Ground-space overlaps and the gap of a qubit chain with a matrix-product ground state

On an infinite chain with the states |0⟩, |1⟩, Ω has amplitudes ⋯A(s₁)A(s₂)⋯, where
A(0) = [[1,1], [−2,0]]
A(1) = [[0,2], [1,−1]]
In H = Σhᵢ, each h projects 3 adjacent sites on the kernel of their density matrix in Ω. Bound the bulk gap Δ.

All bounds are rounded outwards (lower ones down, upper ones up). Percentages come from the printed bounds.

The entries of A(s₁)A(s₂)A(s₃) give the 3-site states that occur in Ω:
(1,1): −3|000⟩ + |001⟩ − |010⟩ + |011⟩ − 4|100⟩ + 6|110⟩ − 2|111⟩
(1,2): −|000⟩ − 3|001⟩ + |010⟩ + |011⟩ − 4|100⟩ − 8|101⟩ + 2|110⟩ + 6|111⟩
(2,1): 2|000⟩ − 2|001⟩ + 8|010⟩ − 4|011⟩ + |100⟩ + |101⟩ − 7|110⟩ + 3|111⟩
(2,2): −2|000⟩ − 2|001⟩ + 4|011⟩ + 3|100⟩ + 5|101⟩ − |110⟩ − 5|111⟩
They span 4 of 8 dimensions. Products of length 2 span all 2×2 matrices and 3 sites have exactly 4 zero-energy states. So on any longer stretch those differ only by their end indices, and Ω is the infinite chain's only one.

Lower bounds. Let εₘ be the least nonzero level of m consecutive terms with open ends. Terms more than 2 apart commute, so their products are ≥ 0, and ‖h‖ ≤ 1. Squaring the block and adding its translates, as Knabe did, then gives Δ ≥ (mεₘ − 2²)/(m − 2), which no length below makes positive. A semidefinite program also finds a γ for which H² − γH splits into positive m-term pieces and positive distant products, so Δ ≥ γ.
m | largest matrix | εₘ ≥ | unknowns in the program | γ | seconds
3 | 32 | 0.1424 | 78 | 0.0358 | 0.03
4 | 64 | 0.1085 | 406 | 0.04210 | 0.1
5 | 128 | 0.0944 | 1830 | 0.04260 | 2
6 | 256 | 0.0809 | 7750 | 0.04271 | 81
7 | 512 | 0.0740 | – | not run | 0.3
8 | 1024 | 0.0675 | – | not run | 1

The transfer map E(X) = ΣA(s)XA(s)ᵀ is [[1,1,1,5], [−2,0,0,−2], [−2,0,0,−2], [5,−1,−1,1]] on X₁₁,X₁₂,X₂₁,X₂₂. From (x + 4)x²(x − 6) = 0 its top eigenvalue is λ = 6, with left eigenvector L = diag(1, 1) and right R = [[13,−10], [−10,17]]. The next in modulus is −4, so the correlation length is 2.47.

Inner products of n-site ground states are entries of Eⁿ:
E²: [[22,−4,−4,6], [−12,0,0,−12], [−12,0,0,−12], [14,4,4,30]]
E³: [[68,16,16,132], [−72,0,0,−72], [−72,0,0,−72], [148,−16,−16,84]]
E⁴: [[664,−64,−64,408], [−432,0,0,−432], [−432,0,0,−432], [632,64,64,888]]
E⁵: [[2960,256,256,3984], [−2592,0,0,−2592], [−2592,0,0,−2592], [4816,−256,−256,3792]]
They fix δ = ‖G_XY G_YZ − G_XYZ‖, where G projects on the zero-energy states of adjacent stretches X, Y, Z. Following Fannes, Nachtergaele and Werner, cover the chain by blocks XY of m terms, s = |X| = |Z| sites apart. Each is at least εₘ(1 − G), and those projectors add up to an operator with gap at least 1 − 2δ. Averaging over the s placements gives Δ ≥ (s/m)εₘ(1 − 2δ):
3+2+3 sites: δ ≤ 0.752, no bound
3+3+3 sites: δ ≤ 0.445, Δ ≥ (3/4)·0.1085·0.11 ≥ 0.00895
4+3+4 sites: δ ≤ 0.446, Δ ≥ (4/5)·0.0944·0.108 ≥ 0.00815
4+4+4 sites: δ ≤ 0.315, Δ ≥ (4/6)·0.0809·0.37 ≥ 0.0199
5+4+5 sites: δ ≤ 0.309, Δ ≥ (5/7)·0.0740·0.382 ≥ 0.0201
5+5+5 sites: δ ≤ 0.202, Δ ≥ (5/8)·0.0675·0.596 ≥ 0.0251
Nachtergaele's martingale method instead sorts an excitation by the leftmost site Z at which it leaves the ground space. If YZ has n sites and m terms, X is infinite and δ√n < 1, then Δ ≥ εₘ(1 − δ√n)²/m:
∞+4+1 sites: δ ≤ 0.294, δ√5 ≤ 0.658, Δ ≥ 0.1424·0.342²/3 ≥ 0.00555
∞+5+1 sites: δ ≤ 0.185, δ√6 ≤ 0.454, Δ ≥ 0.1085·0.546²/4 ≥ 0.00808
∞+6+1 sites: δ ≤ 0.127, δ√7 ≤ 0.337, Δ ≥ 0.0944·0.663²/5 ≥ 0.00829
∞+7+1 sites: δ ≤ 0.0824, δ√8 ≤ 0.234, Δ ≥ 0.0809·0.766²/6 ≥ 0.00791
∞+8+1 sites: δ ≤ 0.0557, δ√9 ≤ 0.168, Δ ≥ 0.0740·0.832²/7 ≥ 0.00731
∞+9+1 sites: δ ≤ 0.0368, δ√10 ≤ 0.117, Δ ≥ 0.0675·0.883²/8 ≥ 0.00657

One site has density matrix [[31,−16], [−16,59]]/90. A single mode Σₓe^(ikx)(Oₓ − ⟨O⟩)Ω is orthogonal to Ω, so Δ is at most its energy f/S, where f and S are the Fourier sums over all x of ⟨O₀†HOₓ⟩ and of the connected Cₓ = ⟨O₀†Oₓ⟩. Cₓ and S come from unrounded values. Leaving out each O that repeats a bound:
O | ⟨O⟩ | C₀, C₁, C₂ | f | k | S | Δ ≤
|0⟩⟨0| | 31/90 | 0.226, −143/4050, 121/2025 | 0.3077 + 0.1639 cos k − 0.004392 cos 2k | π | 0.6549 | 0.213
|0⟩⟨1| | −8/45 | 0.624, 11/2025, 121/2025 | 0.6727 + 0.5034 cos k + 0.06478 cos 2k | π | 787/810 | 0.241
|1⟩⟨0| | −8/45 | 0.313, 11/2025, 121/2025 | 0.5515 + 0.2717 cos k + 0.03068 cos 2k | π | 107/162 | 0.471
Optimizing a plane wave of one tensor that replaces the A's on 1, 2, 3, 4, 5, 6 sites (4, 8, 16, 32, 64, 128 parameters, 0.1 s) gives Δ ≤ 0.04319, 0.04295, 0.04294, 0.04293, 0.04293, 0.04293 at k = π.

So 0.04271 ≤ Δ ≤ 0.04293, a width of 0.51% of the upper bound. Overlapping blocks reach 58% of the upper bound, and the martingale method 19%.